The π–π dispersion coefficient between divinyl ketone and cyclooctatetraene

Divinyl ketone, C₅H₆O, is the planar all-trans zigzag CH₂–CH–C(O)–CH–CH₂, numbered 1 to 5 in that order, with O6 on C3. Its chain bonds lie in the yz plane at ±30° to +y, with the even atoms towards +z, and all its angles are 120°. Its bonds, and their symmetric copies, are C1–C2 = 1.34, C2–C3 = 1.50, C3–O6 = 1.22 and C–H = 1.09 Å. It is described by 6 π electrons (38 more are frozen) in 6 orbitals: π₁² π₂² π₃² of Hartree–Fock (RHF) in cc-pVDZ, and the 3 virtual π combinations closest to the STO-3G space.

Cyclooctatetraene, C₈H₈, is the planar ring CH–CH–CH–CH–CH–CH–CH–CH, numbered 1 to 8 in that order. The ring atoms lie on a circle in the yz plane, with z pointing from its centre to the middle of C1–C2 and numbers increasing from +z towards +y, and outside bonds are radial. Its bonds, and their symmetric copies, are C1–C2 = 1.35, C2–C3 = 1.47 and C–H = 1.09 Å. It is described by 8 π electrons (48 more are frozen) in 8 orbitals: π₁² π₂² π₃² π₄² of Hartree–Fock (RHF) in cc-pVDZ, and the 4 virtual π combinations closest to the STO-3G space.

Each is in the lowest totally symmetric singlet state of its Coulomb Hamiltonian, whose rounded integrals define a finite-basis problem. Let s and ω be the squared transition dipoles along an axis i and the excitation energies of divinyl ketone, s′ and ω′ those of cyclooctatetraene along j, and X_ij = Σss′/(ω + ω′). Bound the dispersion energy −C₆/R⁶ in atomic units from moments of the two spectra. Bounds are rounded outwards. Widths are taken from the printed bounds; other table entries, intermediate steps and diagnostics use unrounded values.

As exceptions, the intervals for C₆, the geometric mean and Tang's rule come from other printed intervals. So does any percentage after “at least”, which is rounded down.

In each energy, 1/(ω + ω′) has derivatives of alternating sign. So Gauss's rule from k Lanczos steps (a₁ is the mean ω, b₁ its spread) bounds X from below, and Radau's, with one more line at the gap Δ, from above. The ground states and gaps come from untimed diagonalizations, and are then verified. Each row gives a spectrum's main excitation, its moments, and both rules as strengths at energies (π orbitals give no dipole along x):
spectrum | largest part | Δ | Σs | a₁ | b₁ | Radau, k = 1 | a₂ | Gauss, k = 2
divinyl ketone, y | 63% π₂ → π₄ | 0.354 | 4.147 | 0.4150 | 0.0686 | 2.313 at 0.3540, 1.833 at 0.4920 | 0.6397 | 3.843 at 0.3958, 0.304 at 0.6589
divinyl ketone, z | 35% π₃ → π₆ | 0.355 | 2.562 | 0.5296 | 0.0912 | 0.549 at 0.3550, 2.013 at 0.5772 | 0.7208 | 2.208 at 0.4931, 0.354 at 0.7573
cyclooctatetraene, y/z | 43% π₄ → π₇ | 0.298 | 5.326 | 0.4359 | 0.0597 | 0.840 at 0.2980, 4.486 at 0.4617 | 0.7437 | 5.146 at 0.4247, 0.180 at 0.7548

The gaps alone give X_yz ≤ 4.147×5.326/(0.354 + 0.298) ≈ 33.9, and the means give X_yz ≥ 4.147×5.326/(0.4150 + 0.4359) ≈ 25.9. The two-line Radau spectra give X_yz ≤ 2.313×0.840/0.6520 + 2.313×4.486/0.8157 + 1.833×0.840/0.7900 + 1.833×4.486/0.9537 ≈ 26.3, and the Gauss ones X_yz ≥ 3.843×5.146/0.8205 + 3.843×0.180/1.1506 + 0.304×5.146/1.0836 + 0.304×0.180/1.4137 ≈ 26.1. Averaged over orientations, C₆ = ⅔(2X_yz + 2X_zz).
k | Lanczos ms | X_yz | X_zz | C₆ | width/middle
1 | 0.8 | [25.95, 26.28] | [14.13, 14.35] | [53.44, 54.18] | 1.4%
2 | 1 | [26.182, 26.199] | [14.280, 14.294] | [53.949, 53.991] | 0.078%
3 | 2 | [26.1939, 26.1954] | [14.2907, 14.2917] | [53.9794, 53.9828] | 0.0063%

From k = 2, taking only divinyl ketone to k = 3 closes 54% of the unrounded width, and taking only cyclooctatetraene there closes 38%.

At a fixed orientation, the pair of axes along the separation (listed first) counts four times and each transverse pair once. For example:
axes of divinyl ketone | parallel axes of cyclooctatetraene | C₆ | k = 3
x, y, z | x, y, z | X_yz + X_zz | [40.4846, 40.4871]
x, y, z | z, x, y | X_zz | [14.2907, 14.2917]
z, x, y | x, y, z | X_yz | [26.1939, 26.1954]
z, x, y | z, x, y | X_yz + 4X_zz | [83.3567, 83.3622]
y, x, z | z, x, y | 4X_yz + X_zz | [119.066, 119.074]

With up to 14 steps, the like pairs' coefficients are C in [33.346, 33.347] (divinyl ketone) and C′ in [87.407, 87.408] (cyclooctatetraene). Their geometric mean, [53.987, 53.989], is an upper bound by Cauchy–Schwarz, and is at least 0.0077% too high. With the mean polarizabilities α in [10.108, 10.109] and α′ in [16.509, 16.510], Tang's rule 2CC′/(Cα′/α + C′α/α′) gives [53.985, 53.987], at least 0.0040% too high.